Error bounds on the electric field gradient at N3 in isatin

Isatin, C₈H₅NO₂, has the SMILES O=C1Nc2ccccc2C1=O, whose order numbers its heavy atoms. It is held planar, with these (y, z) in Å: O1 (0.71, 3.67), C2 (0.45, 2.49), N3 (1.35, 1.43), C4 (0.71, 0.19), C5 (1.28, −1.08), C6 (0.40, −2.18), C7 (−0.99, −2.02), C8 (−1.54, −0.74), C9 (−0.69, 0.36), C10 (−0.96, 1.80), O11 (−2.01, 2.41). Hydrogens lie on the outer bisectors, with N–H = 1.01 Å and C–H = 1.09 Å. Ĥ is the Coulomb Hamiltonian of 8 of its 12 valence π electrons (68 electrons in all are frozen) in 8 orbitals: π₃² π₄² π₅² π₆² of Hartree–Fock (RHF) in 6-31G, and the lowest 4 of the 5 virtual π combinations closest to the STO-3G space. Its rounded integrals define a finite-basis problem, not the continuum one. Energies are in mEh, with totals counted from E(RHF) = −509.824 Eh. The Fock levels are π₃ −537 (25% on O11), π₄ −464, π₅ −374 (27% on C5), π₆ −335 (27% on C7), π₇ 94 (22% each on C10 and O11), π₈ 193 (29% on C8), π₉ 233 (22% on C7) and π₁₀ 324 (28% each on C10 and C2). Percentages are uncertified weights of orbitals on atoms and, below, of vectors in excitations i → a of the RHF determinant (only the largest are listed).

ψ is the lowest of 1764 ¹A′ states (in Cs), and A is the electric field gradient at N3, Σq(3x² − r²)/r⁵ over all other charges q, about that nucleus (in a.u.). Operators are projected on these states. Enclose ⟨A⟩ in ψ from the means E, a and standard deviations σ, Δ of Ĥ, A in trial states φ: the normalized Møller–Plesset wavefunctions through a given order. A sharp floor under the second level may be used. Bounds are rounded outwards. Widths are taken from the printed bounds; other table entries, intermediate steps and diagnostics use unrounded values.

As an exception, ratios quoted in the text come from the printed numbers. Bounds on sin θ are rounded up, and the worst-case cos θ down.

The one-electron matrix of A has the rounded eigenvalues −1.611, 0.002, 0.003, 0.005, 0.006, 0.008, 0.011, 0.019, and the nuclei and frozen electrons add 1.080. Filling the unrounded ones from either end with 4 pairs gives A₋ = −2.13 ≤ A ≤ A₊ = 1.17. Shell by shell, RHF gives 1.0797 (nuclei and frozen electrons) − 2×0.1473 (π₃) − 2×0.5281 (π₄) + 2×0.0042 (π₅) − 2×0.3967 (π₆) ≈ −1.056. The determinant's Δ² = 2×0.403² (π₄ → π₉) + 2×0.347² (π₆ → π₉) + 2×0.337² (π₄ → π₁₀) + 2×0.294² (π₆ → π₁₀) + 2×0.217² (π₃ → π₉) + 2×0.182² (π₃ → π₁₀) + … ≈ 1.07², and its σ² = 219² is 8.1% π₅ π₆ → π₈ π₉, 6.6% π₅² → π₈² and 5.9% π₃² → π₇². The second ¹A′ level (77% π₆ → π₇), rounded down, is β = 178. A verified Cholesky factorization of Ĥ − β plus a rank-one term proves that only ψ lies below it (this step needs the whole matrix, and is not timed below).

Write ψ = φ cos θ + χ sin θ, with χ ⊥ φ. Any admixture of levels above β adds to the spread of φ's energy, so (Temple, Eckart) tan θ ≤ σ/(β − E), which for order 1 is 81.86/(178 + 49.3): at worst, sin θ = 0.3389 and cos θ = 0.9408. If B ⪰ 0 has mean b in φ, Cauchy–Schwarz gives ⟨B⟩ ≥ ⟨ψ|B|φ⟩²/b ≥ (b cos θ − Δ sin θ)²/b for a positive bracket (Weinhold). Here a = −1.049 and Δ = 1.021. For B = A + 2.13 the bracket is 1.081×0.9408 − 1.021×0.3389 = 0.671, so ⟨A⟩ ≥ −2.13 + 0.671²/1.081 ≈ −1.72. For B = 1.17 − A the bracket is 2.219×0.9408 − 1.021×0.3389 = 1.742, so ⟨A⟩ ≤ 1.17 − 1.742²/2.219 ≈ −0.19.

The same steps for each trial state, with the milliseconds taken to find it, give:
φ | dimension | ms | E | σ | a | Δ | sin θ ≤ | lower | upper
RHF | 1 | <0.1 | 0.0 | 219 | −1.056 | 1.07 | 0.776 | A₋ | 1.03
order 1 | 153 | 2 | −49.3 | 81.9 | −1.049 | 1.02 | 0.339 | −1.72 | −0.19
order 2 | 1195 | 4 | −56.3 | 40.2 | −1.041 | 1.01 | 0.170 | −1.39 | −0.65
order 3 | 1747 | 5 | −58.0 | 21.0 | −1.038 | 1.00 | 0.0888 | −1.22 | −0.84
order 4 | 1764 | 6 | −58.4 | 11.2 | −1.036 | 1.00 | 0.0474 | −1.14 | −0.93
order 6 | 1764 | 8 | −58.6 | 3.09 | −1.036 | 0.999 | 0.0131 | −1.062 | −1.009
order 8 | 1764 | 10 | −58.6 | 0.790 | −1.036 | 0.999 | 0.00334 | −1.043 | −1.028

The RHF value, −1.0559, is first excluded by order 8, and that proves that correlation in this space raises ⟨A⟩ by 0.012 to 0.028 a.u. ⟨A⟩ is negative, as order 1 is the first to prove. The width at order 8 is 74% of 0.0203, the distance from RHF's −1.0559 to the uncertified true −1.0356.

Diagonalization (uncertified) gives E₀ = −58.59 and ⟨A⟩ = −1.0356, and locates the slack. For some of the trial states, the table compares the bound on sin θ that an exact E₀ would allow with the true value, and then shows what the error χ is made of and how much it changes ⟨A⟩:
φ | E − E₀ | Eckart's √((E − E₀)/(β − E₀)) | true sin θ | χ | cosine of χ and (A − a)φ | linear term, sin 2θ ⟨χ, Aφ⟩ | ⟨A⟩ − a
order 1 | 9.3 | 0.20 | 0.12 | 76% doubles | 0.046 | 0.011 | 0.014
order 2 | 2.3 | 0.099 | 0.063 | 67% doubles | 0.039 | 0.0049 | 0.0055
order 3 | 0.62 | 0.052 | 0.033 | 62% doubles | 0.030 | 0.0020 | 0.0022
order 4 | 0.17 | 0.027 | 0.017 | 60% doubles | 0.023 | 0.00079 | 0.00084
order 6 | 0.012 | 0.0071 | 0.0044 | 56% doubles | 0.018 | 0.00015 | 0.00016

At order 2, the bound on sin θ is 2.7 times the truth: it allows for an error only 237 above E₀, while the root-mean-square excitation is 635. For order 2, (A − a)φ is 94% singles and χ mainly doubles, and taking the two as parallel overstates the linear term 26-fold.

With order 8's sin θ ≤ 0.00334, the same quantity at some other places is bounded too:
place | range | RHF | a | Δ | lower | upper
O1 | [−2.49, 3.64] | 1.113 | 1.051 | 1.90 | 1.038 | 1.064
O11 | [−2.24, 3.95] | 1.588 | 1.588 | 1.89 | 1.575 | 1.601

This proves the order N3 < O1 < O11.